Ranking 5 shapes of H₅⁴⁺

Shape I: Sites 1–5 are fixed at (0,0,0), (1,0,1), (2,0,0), (2,1,1) and (3,2,1), in units of 1.4/√2.
Shape II: Sites 1–5 are fixed at (0,0,1), (1,0,0), (2,0,1), (2,2,1) and (3,1,1), in units of 1.4/√2.
Shape III: Sites 1–5 are fixed at (0,1,1), (1,1,0), (1,1,2), (2,0,0) and (2,2,2), in units of 1.4/√2.
Shape IV: Sites 1–5 are fixed at (0,0,0), (0,1,1), (1,0,1), (1,2,1) and (2,1,1), in units of 1.4/√2.
Shape V: Sites 1–5 are fixed at (0,0,1), (0,1,0), (0,2,1), (1,1,1) and (2,2,1), in units of 1.4/√2.
Each site holds a proton. An electron in ℝ³ has H = −½Δ − Σ Zᵢ/rᵢ in atomic units, Zᵢ being the 5 charges and rᵢ its distances to them. How do I, II, III, IV and V rank by the ground energy E, and by E + U with the nuclear repulsion U?

Bounds are rounded outwards (lower ones down, upper ones up). Differences and the percentage come from the printed bounds.

First, each one's point group, its repulsion, and the upper bound from an atomic orbital exp(−Zᵢrᵢ) on the best site:
I (C₁): U = 5/1.4 + 1/√3.92 + 2/√5.88 + 1/2.8 + 1/√13.72 is in [5.5284, 5.5285]. Site 4 feels the potential 3/1.4 + 1/2.42 ≈ 2.56, and gives E ≤ −2.73.
II (C₁): U = 4/1.4 + 2/√3.92 + 2/√5.88 + 1/2.8 + 1/√9.8 is in [5.3686, 5.3687]. Site 3 feels the potential 2/1.4 + 2/1.98 ≈ 2.44, and gives E ≤ −2.67.
III (C₂): U = 4/1.4 + 1/√3.92 + 4/√5.88 + 1/2.8 is in [5.3689, 5.3690]. Site 2 feels the potential 2/1.4 + 1/1.98 + 1/2.42 ≈ 2.35, and gives E ≤ −2.59.
IV (Cs): U = 6/1.4 + 2/√3.92 + 2/√5.88 is in [6.1206, 6.1207]. Site 2 feels the potential 3/1.4 + 1/1.98 ≈ 2.65, and gives E ≤ −2.80.
V (C₁): U = 6/1.4 + 2/√3.92 + 1/√5.88 + 1/2.8 is in [6.0654, 6.0655]. Site 4 feels the potential 4/1.4 ≈ 2.86, and gives E ≤ −2.94.

By Lieb's monotonicity theorem, E can't fall if none of the 10 distances shrinks.
E(IV) ≤ E(II): going from one to the other stretches R₁₃ from 1.4 to 1.98, R₁₄ from 2.42 to 2.8, R₁₅ from 2.42 to 3.13, R₂₄ from 1.4 to 2.42 and R₂₅ from 1.98 to 2.42.
E(IV) ≤ E(III): going from one to the other stretches R₂₃ from 1.4 to 1.98, R₂₅ from 1.98 to 2.42, R₃₄ from 1.98 to 2.42 and R₄₅ from 1.4 to 2.8.
E(V) ≤ E(I): going from one to the other stretches R₁₄ from 1.4 to 2.42, R₁₅ from 2.8 to 3.70, R₂₅ from 2.42 to 2.8 and R₃₅ from 1.98 to 2.42.
E(V) ≤ E(II): sending V's sites 1–5 to II's 1, 2, 3, 5, 4 stretches R₁₄ from 1.4 to 3.13 and R₂₄ from 1.4 to 2.42.
E(V) ≤ E(III): sending V's sites 1–5 to III's 4, 2, 1, 3, 5 stretches R₁₃ from 1.98 to 2.42, R₁₄ from 1.4 to 2.42, R₂₄ from 1.4 to 1.98 and R₃₅ from 1.98 to 2.42.

Write E = −k²/2. Relative to −½Δ + k²/2, each k/rᵢ has the eigenvalue 1/n on the nth shell of Sturmians (hydrogen orbitals with exponent k) about its site. Raising these to 1/(N+1) past shell N can only strengthen the attraction, and dropping them only weaken it, so finite matrices enclose E (Birman–Schwinger). The table has these enclosures, and how many of the 10 pairs they order.
N | I | II | III | IV | V | by E | by E+U | time
2 | [−3.49, −2.35] | [−3.38, −2.23] | [−3.38, −2.25] | [−3.60, −2.60] | [−3.63, −2.62] | 0 | 0 | 0.2 s
4 | [−3.21, −3.06] | [−3.08, −2.96] | [−3.10, −2.98] | [−3.409, −3.342] | [−3.435, −3.357] | 6 | 7 | 0.2 s
6 | [−3.184, −3.156] | [−3.058, −3.032] | [−3.073, −3.048] | [−3.395, −3.376] | [−3.421, −3.402] | 9 | 9 | 0.6 s
9 | [−3.1776, −3.1692] | [−3.0520, −3.0438] | [−3.0674, −3.0596] | [−3.3903, −3.3836] | [−3.4162, −3.4094] | 10 | 10 | 5.7 s

With the best bounds above, the differences in E are IV − V in [0.019, 0.033], I − IV in [0.206, 0.222], III − I in [0.101, 0.118] and II − III in [0.007, 0.024]. So V < IV < I < III < II. The widest enclosure is 2.4% of the least difference between V and II, 0.3574. Despite a smaller U, V binds the electron better than IV. The single orbitals wrongly put II below III. The differences in E + U are II − III in [0.007, 0.024], I − II in [0.025, 0.043], V − I in [0.289, 0.306] and IV − V in [0.074, 0.088]. So III < II < I < V < IV.